Order of two Bloch levels at Γ in a face-centred cubic lattice with space group F4̄3m

A particle in the infinite continuum has H = −∇² + V, with

V = −2.5 C₁ − 0.5 C₂
C₁ = cos x cos y cos z
C₂ = sin 3x sin y sin z + cyclic

Lengths are in units of a/2π and energies of (2πħ/a)²/2m, for a cube of side a. Reciprocal vectors G = (h, j, l) have integer entries that are all even or all odd, and |G|² = h² + j² + l².

At Bloch vector k = (0, 0, 0), sector A is odd under (x, y, z) → (z, y, x) and (−z, −y, x). Sector B is even under (y, z, x) and (−z, y, −x). Bound their lowest levels, E_A and E_B, and Δ = E_B − E_A. “+ cyclic” adds the two images, under x → y → z → x, of all the terms before it in its sum.

Bounds are rounded outwards (lower ones down, upper ones up). Percentages and bounds on Δ come from the printed numbers.

Term by term V ≥ −(2.5×1 + 0.5×3) = −4, and subdividing the cell proves V ≥ v = −2.51.

Sector A has symmetrized waves of kinetic energy 4, 8, 11, …, of which 13 are needed.

function | kinetic energy t | mean square
f₁ = cos 2x − cos 2z | 4 | 1
f₂ = cos 2x cos 2y − cos 2y cos 2z | 8 | 1/2
f₃ = cos 3x cos y cos z − cos x cos y cos 3z | 11 | 1/4
f₄ = sin 3x sin y sin z − sin x sin y sin 3z | 11 | 1/4
f₅ = cos 4x − cos 4z | 16 | 1
f₆ = sin 3x sin 3y sin z − sin x sin 3y sin 3z | 19 | 1/4
f₇ = cos 4x cos 2y − cos 2y cos 4z | 20 | 1/2
f₈ = cos 4x cos 2z − cos 2x cos 4z | 20 | 1/2
f₉ = cos 4x cos 2y cos 2z − cos 2x cos 2y cos 4z | 24 | 1/4
f₁₀ = sin 4x sin 2y sin 2z − sin 2x sin 2y sin 4z | 24 | 1/4
f₁₁ = sin 5x sin y sin z − sin x sin y sin 5z | 27 | 1/4
f₁₂ = sin 4x sin 4y sin 2z − sin 2x sin 4y sin 4z | 36 | 1/4
f₁₃ = sin 6x sin 2y sin 2z − sin 2x sin 2y sin 6z | 44 | 1/4

C₁f₁ = (1/2) f₃
C₂f₁ = (1/2) f₄ + (1/2) f₆ + (1/2) f₁₁
Vf₁ = −1.25 f₃ − 0.25 f₄ − 0.25 f₆ − 0.25 f₁₁
C₁f₃ = (1/8) f₁ + (1/8) f₂ + (1/8) f₅ + (1/8) f₇ + (1/8) f₈ + (1/8) f₉
C₂f₃ = (3/8) f₁₀ + (1/8) f₁₂ + (1/8) f₁₃
Vf₃ = −0.3125 f₁ − 0.3125 f₂ − 0.3125 f₅ − 0.3125 f₇ − 0.3125 f₈ − 0.3125 f₉ − 0.1875 f₁₀ − 0.0625 f₁₂ − 0.0625 f₁₃

So f₁ has energy θ = 4, and squared couplings (after normalization) w₃ = 1.25²/4 = 0.390625, w₄ = 0.25²/4 = 0.015625, w₆ = 0.25²/4 = 0.015625 and w₁₁ = 0.25²/4 = 0.015625. Orthogonal to f₁ and f₃, H ≥ t + v ≥ 8 − 2.51 = 5.49. So E = 3.9376 is a lower bound if the Schur complement of H − E on f₁ and f₃ is nonnegative. Each other function lowers that by at most the product of its couplings over t + v − E, which leaves [[a, b], [b, c]], with
a = 0.0624 − 0.015625/4.5524 − 0.015625/12.5524 − 0.015625/20.5524 ≥ 0.05696
c = 1.7656 − (25/512)/1.5524 − (25/256)/9.5524 − (25/256)/13.5524 − (17/512)/17.5524 − (1/1024)/29.5524 − (1/1024)/37.5524 ≥ 1.71476
b = −0.3125
As a > 0 and ac ≥ b², E_A ≥ 3.9376. From above, f₁ + u f₃ has energy (4 − 0.625 u + 2.75 u²)/(1 + 0.25 u²), and u = 0.18 gives E_A ≤ 3.9447.

Sector B starts at t = 0, 3, 3, …, of which eight are needed.

function | t | mean square
g₁ = 1 | 0 | 1
g₂ = cos x cos y cos z | 3 | 1/8
g₃ = cos 2x + cos 2y + cos 2z | 4 | 3/2
g₄ = cos(2x + 2y) + cos(2x − 2y) + cyclic | 8 | 3
g₅ = sin 3x sin y sin z + cyclic | 11 | 3/8
g₆ = cos 2x cos 2y cos 2z | 12 | 1/8
g₇ = sin 2x sin 2y sin 2z | 12 | 1/8
g₈ = sin 4x sin 2y sin 2z + cyclic | 24 | 3/8

C₁g₁ = g₂
C₂g₁ = g₅
Vg₁ = −2.5 g₂ − 0.5 g₅
C₁g₂ = (1/8) g₁ + (1/8) g₃ + (1/16) g₄ + (1/8) g₆
C₂g₂ = (3/8) g₇ + (1/8) g₈
Vg₂ = −0.3125 g₁ − 0.3125 g₃ − 0.15625 g₄ − 0.3125 g₆ − 0.1875 g₇ − 0.0625 g₈

Here θ = 0, and w₂ = 2.5²/8 = 0.78125 and w₅ = 0.5²×(3/8) = 0.09375. Keeping g₁ and g₂, with E = −0.317 below 3 − 2.51:
a = 0.317 − 0.09375/8.807 ≥ 0.3063
c = 0.414625 − (75/512)/1.807 − (75/1024)/5.807 − (17/1024)/9.807 − (3/2048)/21.807 ≥ 0.3191
b = −0.3125
As a > 0 and ac ≥ b², E_B ≥ −0.317. From above, g₁ + u g₂ has energy (−0.625 u + 0.375 u²)/(1 + 0.125 u²), and u = 0.77 gives E_B ≤ −0.241.

So far −4.2617 ≤ Δ ≤ −4.1786, which already puts B lower. Now let P project on a sector's n functions of least kinetic energy, listed above or not. Ritz's upper bound ignores the rest. Schur's lower bound keeps the couplings to them, but lowers V to −2.51 among them. Aronszajn's lowers W = V + 2.51 ≥ 0 to WP(PWP)⁻¹PW, and also bounds the second level, which Temple's inequality needs.

sector | n | Ritz (upper) | Schur | Aronszajn | Temple | (upper − best lower)/splitting | time
A | 1 | 4.000 | 3.909 | 3.912 | 3.706 | 2.1% | 4 ms
A | 4 | 3.9421 | 3.9394 | 3.9394 | 3.9323 | 0.064% | 4 ms
A | 10 | 3.94058 | 3.93974 | 3.93974 | 3.93630 | 0.020% | 4 ms
A | 24 | 3.9398314 | 3.9398296 | 3.9398297 | 3.9398158 | 4.0×10⁻⁵% | 6 ms
B | 1 | 0.00 | −0.68 | −0.58 | −1.79 | 14% | 5 ms
B | 3 | −0.241 | −0.317 | −0.297 | −0.371 | 1.3% | 4 ms
B | 7 | −0.2748 | −0.2763 | −0.2762 | −0.2802 | 0.033% | 5 ms
B | 19 | −0.2759503 | −0.2759524 | −0.2759524 | −0.2759751 | 5.0×10⁻⁵% | 5 ms

Hence −4.2157838 ≤ Δ ≤ −4.2157800, and B is lower. Among all the levels at this k (uncertified), E_A is shared by bands 10 and 11 and E_B is band 1.

First-order perturbation theory gives Δ = −4. Second order gives 4 − 0.40625/7 − 0.015625/15 − 0.015625/23 ≈ 3.940243 for A, which is provably too high, by about 0.0098% of |Δ|. For B it gives 0 − 0.78125/3 − 0.09375/11 ≈ −0.268939, which is provably too high, by about 0.17% of |Δ|.

Against E_A ≈ 3.9398298 (from a more precise calculation), at n = 10 the Ritz value, 3.9405779, is 0.0007481 too high and the Schur bound, 3.9397405, is 0.0000893 too low. The omitted part of the state has mean kinetic energy 27 and mean potential −0.1 (uncertified), where the bound assumes −2.51. Giving every omitted function the least of their kinetic energies, 24, makes the Schur bound 3.9396094, which multiplies its error by 2.5. Using the floor −4 instead makes the Schur bound 3.9396739, which multiplies its error by 1.7.